The lowest band of a two-dimensional electron in a reversing magnetic field

H = −∂²/∂x² + (−i∂/∂y − A(x))² + V(x) acts in the continuum plane. The field B = A′ is −2 for x < 0, 1 for 0 < x < 2, −0.5 for 2 < x < 3 and 1 for x > 3, and A(0) = 0. V is −0.5 for 0 < x < 2, and otherwise 0. Enclose E, the bottom of the spectrum.

Bounds are rounded outwards (lower ones down, upper ones up), and the least values of G and the parabolas' minima are rounded down. Gaps come from the printed numbers.

Here A = −2x, x, −½x + 3 and x − 1.5 in turn. For ψ = e^(iky)f(x), the potential for f is (A − k)² + V, with lowest level E(k). The commutator of the two velocities gives H ≥ −B + V ≥ −1.5. Dropping the field altogether gives −0.154.

From above, take f = 27 + 12x − 4x² on −1.5 < x < 4.5, and 0 elsewhere.
x | ∫f² | ∫f′² | ∫Af² | ∫A²f²
−1.5 to 0 | 4293/10 | 504 | 7047/20 | 31347/70
0 to 2 | 11402/5 | 224/3 | 36814/15 | 117032/35
2 to 3 | 5041/5 | 208/3 | 107117/60 | 445427/140
3 to 4.5 | 4293/10 | 504 | 6561/8 | 449793/280
The best k is ⟨A⟩ ≈ 1.3050, with energy 0.2778 + 2.0688 − 1.7030 − 0.2749 (the last from V), so E ≤ 0.369.

At k = 1.4, for any continuous F, expanding ∫(f′ + Ff)² ≥ 0 bounds E(k) by the least of G = F′ − F² + (A − 1.4)² + V.
x | F | G | least
below 0 | −0.22 + 0.8x | 2.7116 + 5.952x + 3.36x² | 0.075
0 to 0.25 | −0.22 − 0.6x | 0.8116 − 3.064x + 0.64x² | 0.085
0.25 to 0.5 | −0.35 − 0.08x | 1.2575 − 2.856x + 0.9936x² | 0.077
0.5 to 0.75 | −0.53 + 0.28x | 1.4591 − 2.5032x + 0.9216x² | 0.100
0.75 to 1 | −0.68 + 0.48x | 1.4776 − 2.1472x + 0.7696x² | 0.100
1 to 1.25 | −0.76 + 0.56x | 1.4424 − 1.9488x + 0.6864x² | 0.078
1.25 to 1.5 | −0.81 + 0.6x | 1.4039 − 1.828x + 0.64x² | 0.098
1.5 to 1.75 | −0.75 + 0.56x | 1.4575 − 1.96x + 0.6864x² | 0.061
1.75 to 2 | −0.68 + 0.52x | 1.5176 − 2.0928x + 0.7296x² | 0.089
2 to 2.25 | 0.44 − 0.04x | 2.3264 − 1.5648x + 0.2484x² | 0.063
2.25 to 2.5 | 0.17 + 0.08x | 2.6111 − 1.6272x + 0.2436x² | 0.065
2.5 to 2.75 | −0.13 + 0.2x | 2.7431 − 1.548x + 0.21x² | 0.074
2.75 to 3 | −0.46 + 0.32x | 2.6684 − 1.3056x + 0.1476x² | 0.080
3 to 3.25 | −0.46 + 0.32x | 8.5184 − 5.5056x + 0.8976x² | 0.075
3.25 to 3.5 | −0.33 + 0.28x | 8.5811 − 5.6152x + 0.9216x² | 0.066
above 3.5 | −2.5 + 0.9x | 3.06 − 1.3x + 0.19x² | 0.837
So E(1.4) ≥ 0.061, against an uncertified estimate of 0.262.

Outside −4 ≤ k ≤ 6, |A − k| ≥ 4 for 0 ≤ x ≤ 3. Any zero of A − k then has 2.5 magnetic lengths of uniform field on each side. Cut out with Neumann ends, that oscillator starts above 0.98|B|, and the potential is higher everywhere else, so E(k) ≥ 0.98. In between, E(k) − k² is a minimum of functions linear in k, so it's concave and lies above its chords. Fine step potentials bound E(k) at each node:
k | E(k) ≥ | parabola below E back to the last node (rounded) | its minimum
−4 | 20.928 | – | –
0 | 0.988 | k² − 0.9850k + 0.9880 | 0.988 at 0
1 | 0.304 | k² − 1.6840k + 0.9880 | 0.279 at 0.84
1.3 | 0.266 | k² − 2.4267k + 1.7307 | 0.258 at 1.21
1.41 | 0.261 | k² − 2.7555k + 2.1581 | 0.259 at 1.38
1.5 | 0.261 | k² − 2.9100k + 2.3760 | 0.258 at 1.455
1.6 | 0.269 | k² − 3.0200k + 2.5410 | 0.260 at 1.51
2 | 0.387 | k² − 3.3050k + 2.9970 | 0.266 at 1.65
2.8 | 0.892 | k² − 4.1688k + 4.7245 | 0.379 at 2.08
4 | 0.999 | k² − 6.7108k + 11.8423 | 0.583 at 3.36
5 | 0.999 | k² − 9.0000k + 20.9990 | 0.749 at 4.50
6 | 0.999 | k² − 11.0000k + 30.9990 | 0.749 at 5.50
The weakest stretch, 1 to 1.3, gives E ≥ 0.258.

Finite elements at k = 1.444 give E ≤ 0.261098. Adding nodes where the bound is weakest, with each E(k) bounded to five places:
nodes | weakest k | lower | gap/max abs(B) | seconds
2 | 2.00 | −16 | 8.1 | 1
4 | 0.71 | −1.3 | 0.78 | 2
7 | 1.46 | 0.09 | 0.086 | 3
11 | 1.41 | 0.2540 | 0.0035 | 4
16 | 1.47 | 0.26080 | 1.5e-4 | 6
18 | 1.46 | 0.261022 | 3.8e-5 | 7
With 18 nodes, the parabolas stay above the unrounded upper bound outside [1.41, 1.47], so any minimizing k lies there.

At k = 1.444, ⟨x⟩ ≈ 1.72, ⟨(A − k)²⟩ ≈ 0.282 and E″ ≈ 0.58, and the regions hold 0.04398, 0.57644, 0.27774 and 0.10184 of the state (uncertified). The band dips at least 0.738 below the bulk Landau level 1.